Is the CCSD density matrix that of any state? Mercaptoacetylene (HCCSH) with C1–C2 at 1.8 Å, (8e, 8o)

The model geometry is planar Cs, with these bond lengths in Å: C1–C2 1.21; C2–S 1.69; C1–H1 1.07; S–H2 1.34. Angles: C2–C1–H1 180°, C1–C2–S 180°, H2–S–C2 99°. From there C1–C2 is set to 1.8 Å, the pieces moving rigidly. H is the Coulomb Hamiltonian of 8 electrons in the 8 natural orbitals of a ¹A′ CASSCF/cc-pVDZ solution, with 11 inner orbitals (9 a′, 2 a″) kept full. This finite model is defined by its integrals in double precision, and its lower bounds say nothing about the continuum.

Orbitals (Cs labels; main atomic weights):
1 (a′): σ(C1–H1); H1 1s 40%, C1 2s 36%
2 (a′): σ(C1–C2); C2 2p 26%, C1 2p 26%, C2 2s 24%
3 (a″): π(C1–C2); C1 2p 54%, C2 2p 43%
4 (a′): in-plane π(C1–C2); C2 2p 50%, C1 2p 47%
5 (a′): in-plane π*(C1–C2); C1 2p 53%, C2 2p 45%
6 (a″): π*(C1–C2); C2 2p 49%, C1 2p 46%
7 (a′): σ*(C1–C2); C1 2s 30%, C2 2s 27%, C1 2p 17%
8 (a′): σ*(C1–H1); H1 1s 53%, C1 2p 32%

The determinant Φ with occupations |22220000⟩ lies at −474.0219 hartree. E is H's lowest singlet eigenvalue, in millihartree (mEh) from there, and −E will be called the correlation energy. Which positivity conditions do the CCSD moments break, and does that take the CCSD energy below E?

Energy bounds are rounded outwards (lower ones down, upper ones up), and the Hartree–Fock, MP2, CCSD and CCSD(T) energies towards E. The bounds' gaps, and the percentages that follow, come from the printed numbers.

⟨H⟩ is linear in the one- and two-electron density matrices (the moments), so its minimum under conditions that every state obeys is a lower bound, here certified in interval arithmetic. The minimizing moments are called the optimum. With annihilators a, occupations n = a†a and their total N, ⟨B†B⟩ ≥ 0 for any linear combination B of monomials aa (D), a†a† (Q) or a†a (G). For aaa (T1) or a†aa (T2), the three-electron terms cancel in ⟨B†B + BB†⟩ ≥ 0. The moments are spin-invariant, and obey the sum rules ⟨X(N − 8)⟩ = ⟨XS_z⟩ = 0 for X = 1 or a†a.

Full CI (924 ¹A′ functions) gives a state Ψ with the leading weights |22220000⟩ 0.697, |22202000⟩ 0.071, |22020200⟩ 0.062, |22111100⟩ 0.059, |21211010⟩ 0.023, |21120110⟩ 0.023. Ψ proves E ≤ −245.09 and is numerically exact, so a lower bound's gap to that is its own slack. MP2, CCSD (iterated from the CISD amplitudes) and CCSD(T) are floating-point values for the same H, on the restricted Hartree–Fock solution that Φ relaxes to. Its HOMO–LUMO gap is 0.45 hartree. In mEh from Φ, it lies at −24.09, MP2 at −138.45, CCSD at −234.35 and CCSD(T) at −261.31.

The CCSD moments are symmetrized matrix elements between its left (Λ) and right states. They obey the sum rules and give its energy, but since the two states differ, squares need not be positive. Like the optima, they are uncertified. In this selection, n with no arrow counts both spins, and S is an orbital's spin.
rounded mean of | Ψ | CCSD | DQG+T1+T2 | DQG
n₁ | 1.977 | 1.978 | 1.975 | 1.967
n₂ | 1.904 | 1.915 | 1.901 | 1.899
n₃ | 1.725 | 1.773 | 1.719 | 1.725
n₄ | 1.707 | 1.760 | 1.704 | 1.706
n₅ | 0.290 | 0.237 | 0.292 | 0.286
n₆ | 0.270 | 0.224 | 0.275 | 0.264
n₇ | 0.109 | 0.096 | 0.115 | 0.126
n₈ | 0.019 | 0.018 | 0.019 | 0.028
a†₅↑a†₅↓a₄↓a₄↑ | −0.275 | −0.250 | −0.272 | −0.266
a†₆↑a†₆↓a₃↓a₃↑ | −0.261 | −0.239 | −0.260 | −0.249
a†₇↑a†₇↓a₂↓a₂↑ | −0.121 | −0.113 | −0.121 | −0.124
S₃·S₄ | −0.046 | −0.060 | −0.050 | −0.048
S₂·S₃ | −0.021 | −0.022 | −0.023 | −0.027

An eigenvalue is the least value of a condition's mean square over B with coefficients of norm 1. For the CCSD moments:
condition | eigenvalue | its operator B
D | −0.017 | 0.67 a₆↓a₆↑ − 0.65 a₅↓a₅↑ − 0.20 a₄↓a₄↑ + 0.19 a₃↓a₃↑ + 0.12 a₅↓a₄↑ + …
Q | −0.017 | 0.67 a†₃↑a†₃↓ − 0.66 a†₄↑a†₄↓ − 0.20 a†₅↑a†₅↓ + 0.19 a†₆↑a†₆↓ − 0.11 a†₄↑a†₅↓ + …
G | −0.036 | 0.48 a†₃↑a₆↑ + 0.48 a†₃↓a₆↓ + 0.47 a†₄↑a₅↑ + 0.47 a†₄↓a₅↓ + 0.13 n₇↑ + …
T1 | −0.016 | 0.58 a₅↑a₄↓a₃↑ − 0.48 a₅↓a₄↑a₃↑ − 0.46 a₆↑a₄↓a₄↑ + 0.24 a₆↑a₃↓a₃↑ + 0.21 a₄↓a₄↑a₃↑ + …
T2 | −0.041 | 0.45 n₅↑a₄↑ + 0.30 n₅↓a₄↑ + 0.27 a†₃↓a₆↓a₄↑ + 0.26 a†₄↓a₅↓a₄↑ + 0.25 a†₃↑a₆↑a₄↑ + …

CCSD violates D, for example on orbitals 3 [π(C1–C2)] and 6 [π*(C1–C2)]. Take B₁ = a₃↓a₃↑ and B₂ = a₆↓a₆↑.
rounded mean of | Ψ | CCSD
B₁†B₁ = n₃↑n₃↓ | 0.815 | 0.832
B₂†B₂ = n₆↑n₆↓ | 0.088 | 0.058
B₁†B₂ = a†₃↑a†₃↓a₆↓a₆↑ | −0.261 | −0.239
In the last column the cross term's size exceeds the Cauchy–Schwarz limit √(0.832×0.058) = 0.220. For B = B₁ + 3B₂, ⟨B†B⟩ = 0.832 + 9×0.058 − 6×0.239 = −0.080, against 0.041 in Ψ.

CCSD violates Q, for example on orbitals 3 [π(C1–C2)] and 6 [π*(C1–C2)]. Take B₁ = a†₆↑a†₆↓ and B₂ = a†₃↑a†₃↓.
rounded mean of | Ψ | CCSD
B₁†B₁ = (1−n₆↑)(1−n₆↓) = 1 − n₆↑ − n₆↓ + n₆↑n₆↓ | 0.818 | 0.834
B₂†B₂ = (1−n₃↑)(1−n₃↓) = 1 − n₃↑ − n₃↓ + n₃↑n₃↓ | 0.091 | 0.059
B₁†B₂ = a₆↓a₆↑a†₃↑a†₃↓ = a†₃↑a†₃↓a₆↓a₆↑ | −0.261 | −0.239
In the last column the cross term's size exceeds the Cauchy–Schwarz limit √(0.834×0.059) = 0.222. For B = B₁ + 3B₂, ⟨B†B⟩ = 0.834 + 9×0.059 − 6×0.239 = −0.069, against 0.071 in Ψ.

CCSD violates G, for example on orbitals 3 [π(C1–C2)], 4 [in-plane π(C1–C2)], 5 [in-plane π*(C1–C2)] and 6 [π*(C1–C2)]. Take B₁ = a†₆↓a₄↓ and B₂ = a†₃↑a₅↑.
rounded mean of | Ψ | CCSD
B₁†B₁ = n₄↓(1−n₆↓) = n₄↓ − n₄↓n₆↓ | 0.757 | 0.785
B₂†B₂ = (1−n₃↑)n₅↑ = n₅↑ − n₃↑n₅↑ | 0.039 | 0.017
B₁†B₂ = a†₄↓a₆↓a†₃↑a₅↑ = a†₃↑a†₄↓a₆↓a₅↑ | 0.126 | 0.136
In the last column the cross term's size exceeds the Cauchy–Schwarz limit √(0.785×0.017) = 0.116. For B = B₁ − 5B₂, ⟨B†B⟩ = 0.785 + 25×0.017 − 10×0.136 = −0.150, against 0.472 in Ψ.

CCSD violates T1, for example on orbitals 1 [σ(C1–H1)], 3 [π(C1–C2)] and 6 [π*(C1–C2)]. Take B₁ = a₃↓a₃↑a₁↑ and B₂ = a₆↓a₆↑a₁↑ (braces are anticommutators).
rounded mean of | Ψ | CCSD
{B₁†, B₁} = n₁↑n₃↑n₃↓ + (1−n₁↑)(1−n₃↑)(1−n₃↓) = 1 − n₁↑ − n₃↑ − n₃↓ + n₁↑n₃↑ + n₁↑n₃↓ + n₃↑n₃↓ | 0.8085 | 0.8222
{B₂†, B₂} = n₁↑n₆↑n₆↓ + (1−n₁↑)(1−n₆↑)(1−n₆↓) | 0.0946 | 0.0671
{B₁†, B₂} = [n₁↑ + (1−n₁↑)]a†₃↑a†₃↓a₆↓a₆↑ = a†₃↑a†₃↓a₆↓a₆↑ | −0.2614 | −0.2395
In the last column the cross term's size exceeds the Cauchy–Schwarz limit √(0.8222×0.0671) = 0.2349. For B = 2B₁ + 7B₂, ⟨B†B + BB†⟩ = 4×0.8222 + 49×0.0671 − 28×0.2395 = −0.1293, against 0.5502 in Ψ.

CCSD violates T2, for example on orbitals 3 [π(C1–C2)], 6 [π*(C1–C2)] and 8 [σ*(C1–H1)]. Take B₁ = a†₈↓a₃↓a₃↑ and B₂ = a†₈↓a₆↓a₆↑.
rounded mean of | Ψ | CCSD
{B₁†, B₁} = n₃↑n₃↓(1−n₈↓) + (1−n₃↑)(1−n₃↓)n₈↓ = n₈↓ + n₃↑n₃↓ − n₃↑n₈↓ − n₃↓n₈↓ | 0.8100 | 0.8241
{B₂†, B₂} = n₆↑n₆↓(1−n₈↓) + (1−n₆↑)(1−n₆↓)n₈↓ | 0.0936 | 0.0655
{B₁†, B₂} = [(1−n₈↓) + n₈↓]a†₃↑a†₃↓a₆↓a₆↑ = a†₃↑a†₃↓a₆↓a₆↑ | −0.2614 | −0.2395
In the last column the cross term's size exceeds the Cauchy–Schwarz limit √(0.8241×0.0655) = 0.2323. For B = B₁ + 3B₂, ⟨B†B + BB†⟩ = 0.8241 + 9×0.0655 − 6×0.2395 = −0.0234, against 0.0840 in Ψ.

The lower bounds L are:
conditions | L | gap over −E | seconds
DQ | −1622.53 | 562% | 0.2
DQG | −271.79 | 11% | 0.4
DQG+T1 | −258.52 | 5.5% | 0.7
DQG+T1+T2 | −249.14 | 1.7% | 5.0
Each comes with an identity ⟨H⟩ − L = a sum of squares, which holds for any moments that obey the sum rules. Split by condition, the certificates found give, in mEh:
certificate | moments | D | Q | G | T1 | T2 | rounding | ⟨H⟩ − L
DQ | Ψ | 591.36 | 786.07 | – | – | – | 0.01 | 1377.44
DQ | CCSD | 596.21 | 791.97 | – | – | – | 0.00 | 1388.18
DQG | Ψ | 3.40 | 5.78 | 17.52 | – | – | 0.00 | 26.70
DQG | CCSD | 2.86 | 5.09 | 29.49 | – | – | 0.00 | 37.44
DQG+T1 | Ψ | 0.51 | 0.92 | 6.22 | 5.77 | – | 0.01 | 13.43
DQG+T1 | CCSD | −0.19 | 0.26 | 18.99 | 5.11 | – | 0.00 | 24.17
DQG+T1+T2 | Ψ | 0.03 | 0.22 | 1.36 | 0.02 | 2.42 | 0.00 | 4.05
DQG+T1+T2 | CCSD | 0.11 | 0.19 | 10.60 | 0.06 | 3.83 | 0.00 | 14.79

CCSD is at least 10.74 mEh above E (about 4.4% of −E), although no state has its moments. DQG+T1 already shows that CCSD(T) is below E, and DQG+T1+T2 puts it at least 12.17 mEh below (about 5.0% of −E). MP2 is at least 106.64 mEh above E (about 44% of −E).